Local energies of the spin-1 XX asymmetric sawtooth chain with rhombic anisotropy

Each cell n ∈ ℤ has spins aₙ and bₙ of length 1 (ħ = 1), and

H = Σₙ [aˣₙbˣₙ + aʸₙbʸₙ + 0.75 (bˣₙaˣₙ₊₁ + bʸₙaʸₙ₊₁) + 1.5 (aˣₙaˣₙ₊₁ + aʸₙaʸₙ₊₁) − 0.25 [(aˣₙ)² − (aʸₙ)² + (bˣₙ)² − (bʸₙ)²]].

Bound the ground-state energy per cell, e, by Barta's inequality with Jastrow functions.

Bounds are rounded outwards (lower ones down, upper ones up), but a fraction's decimal after ≈ is rounded to the nearest. Gaps come from the printed bounds.

No pattern of turns by π about z, repeating every one or two cells, makes all off-diagonal elements negative. So replace each by minus its size, which gives an energy e′ ≤ e. The gaps below include e − e′. The ground state is then nonnegative, so for any ψ > 0, e′ is an average of the local energy Hψ/ψ per cell over configurations, and at least its minimum. For spins of length s and z component m, put ψ = φ Π √binomial(2s, s + m). A step from m to m ± 1 then contributes s ∓ m in place of a square root. A pattern lists the sites in the order a₁, b₁, a₂, … and repeats. In patterns, +, 0 and − are m = 1, 0 and −1.

For φ = 1 the local energy is −0.5 on ++, −2 on +0, −4 on +−, −3.5 on 0+, −5.25 on ++−+, −5 on ++−0 and −5.5 on +−−+, and a search of all patterns finds nothing lower than −5.5.

For φ = Πₙ u^((aᶻₙ)²) v^((bᶻₙ)²), lowering aᶻₙ and raising bᶻₙ multiplies φ by u^(−2aᶻₙ + 1) v^(2bᶻₙ + 1); lowering bᶻₙ and raising aᶻₙ₊₁, by u^(2aᶻₙ₊₁ + 1) v^(−2bᶻₙ + 1); lowering aᶻₙ and raising aᶻₙ₊₁, by u^(−2aᶻₙ + 2aᶻₙ₊₁ + 2); lowering aᶻₙ twice, by 1; lowering bᶻₙ twice, by 1 (with the values before the move).

pattern | local energy | at u = 7/6, v = 10/9
++ | −0.5 | −0.5000
+0 | −0.25 − 1.75u⁻¹v | −1.9167
+− | −0.5 − 3.5u⁻¹v⁻¹ | −3.2000
0+ | −0.25 − 1.75uv⁻¹ − 1.5u² | −4.1292
00 | −1.75uv − 1.5u² | −4.3102
+−−+ | −0.5 − 3u⁻² − 2u⁻¹v⁻¹ | −4.2469
0+00 | −0.125 − 0.875(uv⁻¹ + uv) − 1.5u² | −4.2197

Each piece of the local energy depends on at most three consecutive spins, so a configuration is a path through overlapping words, and the lowest is a cycle. The table shows a few, including the lowest from a search of them all, the pattern 00, so e ≥ −931/216 ≈ −4.3102.

A matrix-product state of bond dimension 32 gives e ≤ −2.194. Each row below optimizes one factor for every product of z components of its type and of even degree. Distances count places in the order above. The factors printed above were simplified, so a row of the same type can do better. A gap is the distance to −2.194 as a fraction of |e| ≈ 2.194.

products | factors | e ≥ | gap | some lowest patterns | time
one site | 2 | −4.266 | 94% | 0+, 00, +−−+ | 0.01 s
pairs, distance ≤ 1 | 4 | −4.181 | 91% | 00, ++−−, +0−0 | 0.02 s
pairs, distance ≤ 2 | 6 | −3.866 | 76% | 00, 0+0−, ++−+−+ | 0.05 s
pairs, distance ≤ 3 | 8 | −3.865 | 76% | 00, ++0−−0, +−+−−0+−+−−− | 0.4 s
degree ≤ 4, distance ≤ 1 | 6 | −4.169 | 90% | 00, ++−−, +0−0 | 0.04 s
degree ≤ 4, distance ≤ 2 | 16 | −3.843 | 75% | 00, 0+0−, ++0−−0 | 0.2 s

So local energies and that state give −3.843 ≤ e ≤ −2.194. The lower bound comes from the optimized factors of the row “degree ≤ 4, distance ≤ 2”, by a separate certificate that is not printed. For comparison, locally translation-invariant density matrices on five spins give e ≥ −2.230 (0.4 s), a gap of 0.036, which is 46 times narrower than the 1.649 of local energies. Altogether, with those density matrices, −2.230 ≤ e ≤ −2.194.